Dicke model of 5 + 2 qubits

Qubits with Pauli matrices X, Y, Z form groups of N = 5 and 2, and Σₛ sums over group s. They couple to an untruncated mode through q = a + a† and yₛ = ΣₛXᵢ/√Nₛ. In units of a's quantum,
H = a†a + 0.125Σ₁Zᵢ + 0.75Σ₂Zᵢ + 0.2qy₁ + 0.4qy₂.
Enclose the ground energy E over all spin sectors, and ⟨q²⟩.

Bounds are rounded outwards (lower ones down, upper ones up), and product states' energies are rounded up. Gaps come from the printed numbers.

With |A|² = A†A, a†a = |a − a†|²/4 + q²/4 − 1/2, so the commuting coordinates x = (q, y₁, y₂) have the potential xᵀKx/4, with K = [1, 0.4, 0.8; 0.4, 0, 0; 0.8, 0, 0]. The qubits' splittings are Δ = 0.25, 1.5. If each group were an oscillator (Holstein–Primakoff), the squared frequencies would be the eigenvalues of diag(1, 0.25, 1.5)(K + diag(0, 0.25, 1.5)), so z³ − 3.3125z² + 1.453125z + 0.009375 = 0 and z ≈ −0.00636, 0.528, 2.79. A negative root means that ⟨X⟩ = 0 is unstable at large N, so there is no estimate. A product state with ⟨X⟩ = 0.407, 0.229, and each mode in its best Gaussian state, gives E ≤ −2.1281. Ritz's method on 558 permutation-symmetric states about ⟨X⟩ = 0 gives E ≤ −2.2600, a gain of C ≈ 0.132.

From below, subtract |A|²/4 for one operator A on each mode and each qubit, as if the ground state were a Gaussian in x.
For a: A = (a − a†) + 0.9q + 0.416y₁ + 0.355y₂. Its commutator leaves (0.9 − 1)/2 = −0.05.
For a qubit of group 1: A = −icY + 0.562(X − y₁/√5) + (0.185q + 0.359y₁ − 0.042y₂)/√5. Its own X has the weight 0.562 + (0.359 − 0.562)/5 = 0.5214, so c = 0.25/0.5214 ≈ 0.47948 makes the commutator supply 0.125Z. In the sum over the group, Σ(X − y/√N)² = N − y² and its cross terms cancel, so the group costs 5(c² + 0.562²)/4 ≤ 0.6822.
For a qubit of group 2: A = −icY + 1.294(X − y₂/√2) + (0.392q − 0.106y₁ + 1.242y₂)/√2. Its own X has the weight 1.294 + (1.242 − 1.294)/2 = 1.268, so c = 1.5/1.268 ≈ 1.1830, and the cost is 2(c² + 1.294²)/4 ≤ 1.537.
Let W's rows be the linear forms in x that end each A. What is left of K is
K + diag(0, 0.562², 1.294²) − WᵀW = [0.002111, 0.000737, 0.001406; 0.000737, 0.002671, −0.00095; 0.001406, −0.00095, 0.004083].
That is positive semidefinite, with the nonzero pivots 0.0021, 0.0024, 0.0023, so E ≥ −0.05 − 0.6822 − 1.537 = −2.2692.

With more digits, and with parts of W left out:
restriction | lower bound | gap/C | time
no x in the mode's A (adiabatic) | −2.629 | 2.8 | 10 ms
W diagonal | −2.981 | 5.5 | 10 ms
no q in the qubits' A | −2.369 | 0.83 | 10 ms
no y in the mode's A | −2.467 | 1.6 | 10 ms
no restriction | −2.2669 | 0.052 | 10 ms

Re-optimized squares give H + 0.05q² ≥ −2.188 and H − 0.05q² ≥ −2.389. Subtracting E ≤ −2.26 and dividing shows 1.44 ≤ ⟨q²⟩ ≤ 2.58 in the ground state, where a's vacuum has 1.

With one thing changed, and C taken afresh in each row:
change | product state's ⟨X⟩ | its energy | oscillator estimate | E | gap/C
mode–qubit couplings × 0.25 | 0, 0 | −2.1250000 | −2.1311058 | [−2.1310932, −2.1310884] | 7.9e-4
× 0.5 | 0, 0 | −2.125000 | −2.150888 | [−2.150627, −2.150536] | 0.0036
× 0.75 | 0, 0 | −2.12500 | −2.19117 | [−2.18889, −2.18813] | 0.012
× 1.5 | 0.945, 0.835 | −2.831 | unstable | [−2.955, −2.877] | 1.7
× 2 | 0.984, 0.947 | −4.401 | unstable | [−4.489, −4.417] | 4.5
each N × 4 | 0.407, 0.229 | −8.5124 | unstable | [−8.6697, −8.6603] | 0.064
each N × 20 | 0.407, 0.229 | −42.562 | unstable | [−42.729, −42.701] | 0.20